Is there a bond in the 5gφg state of an electron and the charges 0.8 and 0.8?

An electron in ℝ³ has H = −½Δ − 0.8/r_A − 0.8/r_B in atomic units, with A and B fixed R apart. In ξ = (r_A+r_B)/R and η = (r_B−r_A)/R, the level that becomes 5g in the united atom, 5gφg, has axial angular momentum m = 3, no node in ξ and one node in η. With its energy E(R), does W = E + 0.64/R have a well, or dip under its limit at infinite R?

Bounds are rounded outwards (lower ones down, upper ones up), with the well's depth and R²E rounded down, and distances after "good to" up. The percentage comes from the printed numbers.

At large R, 5gφg becomes the antisymmetric pair of n = 4 parabolic states with n₁ = 0, n₂ = 0, at −1/50. There W ≈ −1/50 − 4/(25R) + 150/R³ (uncertified), which attracts at long range through the charges 0.8 and −0.2 of the fragments.

With E = −2p²/R², 2r_Ar_B(H−E) is the sum of X = −∂(ξ²−1)∂ + 9/(ξ²−1) + p²(ξ²−1) − 1.6Rξ on ξ > 1 and Y = −∂(1−η²)∂ + 9/(1−η²) + p²(1−η²) on |η| < 1. X's lowest eigenvalue α and Y's second β grow with p and cancel at the level, so 5gφg lies above a trial energy exactly when α + β > 0 there. On Laguerre and Legendre series, X and Y are diagonal plus a sum of squares. Dropping the squares beyond a cut gives exact floors under α and β, and zeroing the coefficients beyond it gives ceilings.
An uncertified scan of the curve suggests three distances, and their energies the trial value W = −0.0223, where p² = 0.32R + 0.01115R²:
R = 40, p² ≈ 30.640: α ≥ −40.5 and β ≥ 40.7, so α + β ≥ 0.2.
R = 50, p² ≈ 43.875: α ≤ −48.79 and β ≤ 48.67, so α + β ≤ −0.12.
R = 60, p² ≈ 59.340: α ≥ −56.91 and β ≥ 57.03, so α + β ≥ 0.12.
So W is under −0.0223 at 50 but above it at 40 and 60, and has a minimum between. Shorter cuts at N Laguerre and L Legendre terms of the right parity show how many that takes:
N | L | W(40) ≥ | W(50) ≤ | W(60) ≥ | well? | time
2 | 2 | −0.02521 | −0.02219 | −0.03601 | undecided | 8 ms
2 | 3 | −0.02237 | −0.02232 | −0.02301 | undecided | 7 ms
3 | 4 | −0.02208 | −0.02236 | −0.02226 | yes | 7 ms
4 | 5 | −0.02207 | −0.02236 | −0.02225 | yes | 7 ms

Closer triples narrow it. W(50) is at least 8.4×10⁻⁶ under W(48) and 6.4×10⁻⁶ under W(52). W(50) is at least 1.0×10⁻⁷ under W(49.8) and 4.1×10⁻⁸ under W(50.2). So a minimum lies within 0.2 of 50, where W ≤ −0.022364.

Here are more enclosures along 5gφg. The kinetic energy T, and W's slope, which the virial theorem gives as −(W+T)/R from unrounded values, are uncertified.
R | E | W + 1/50 | T | slope
30 | [−0.04171, −0.04170] | [−0.00038, −0.00036] | 0.0297 | −0.00031
40 | [−0.03807, −0.03806] | [−0.00207, −0.00206] | 0.0250 | −7.3×10⁻⁵
50 | [−0.03517, −0.03516] | [−0.00237, −0.00236] | 0.0224 | −2×10⁻⁷
63 | [−0.03235, −0.03234] | [−0.00220, −0.00218] | 0.0209 | 2.1×10⁻⁵
80 | [−0.02983, −0.02982] | [−0.00183, −0.00182] | 0.0203 | 1.9×10⁻⁵
130 | [−0.02611, −0.02610] | [−0.00119, −0.00117] | 0.0201 | 8.5×10⁻⁶
200 | [−0.02399, −0.02398] | [−0.00079, −0.00078] | 0.0200 | 3.8×10⁻⁶

To cover the gaps between these points, note that the product RE falls as R grows, with slope −T. So a floor under E at R keeps W ≥ −0.0245 inwards as far as (RE + 0.64)/(−0.0245):
E(200) ≥ −0.024 gives RW ≥ −4.16, good to 170.
E(170) ≥ −0.0247 gives RW ≥ −3.559, good to 146.
E(146) ≥ −0.0255 gives RW ≥ −3.083, good to 126.
E(126) ≥ −0.0263 gives RW ≥ −2.6738, good to 110.
E(110) ≥ −0.0272 gives RW ≥ −2.352, good to 96.
E(96) ≥ −0.0283 gives RW ≥ −2.0768, good to 85.
E(85) ≥ −0.0293 gives RW ≥ −1.8505, good to 75.6.
E(75.6) ≥ −0.0304 gives RW ≥ −1.65824, good to 67.7.
E(67.7) ≥ −0.0316 gives RW ≥ −1.49932, good to 61.2.
E(61.2) ≥ −0.0327 gives RW ≥ −1.36124, good to 55.6.
In all, 20 steps reach 0, the shortest 3.8 long at R = 42.6. W ≥ −0.0228 takes 53 steps (0.4 s). W ≥ −0.02243 takes 139 steps (1.2 s).

As the lowest level of its symmetry, 5gφg also has a concave R²E, since in lengths scaled by R it is the minimum of expectation values that are linear in R. So its chords are floors. W ≥ −0.0228 takes 10 chords, among them (coefficients rounded)
20 to 30: R²E from −18.38 to −37.54, so W ≥ 19.94/R² − 1.276/R ≥ −0.02038
30 to 40: R²E from −37.54 to −60.92, so W ≥ 32.6/R² − 1.698/R ≥ −0.02212
40 to 50: R²E from −60.92 to −87.92, so W ≥ 47.08/R² − 2.06/R ≥ −0.02254
50 to 60: R²E from −87.92 to −118.48, so W ≥ 64.88/R² − 2.416/R ≥ −0.02250
60 to 70: R²E from −118.48 to −152.76, so W ≥ 87.2/R² − 2.788/R ≥ −0.02229
The closer floor −0.02237 takes 18 chords.

So the least W for R ≤ 200 is in [−0.02237, −0.022364], a gap of 0.25% of the depth 0.00236 that comes next. 5gφg is bound by at least 0.00236 hartree (0.064 eV) against −1/50. Multiplying both charges by t, at R/t, multiplies E by t² and the repulsion by t³, so it stays bound for t < 1 + 0.00236×50/0.64, which is at least 1.18.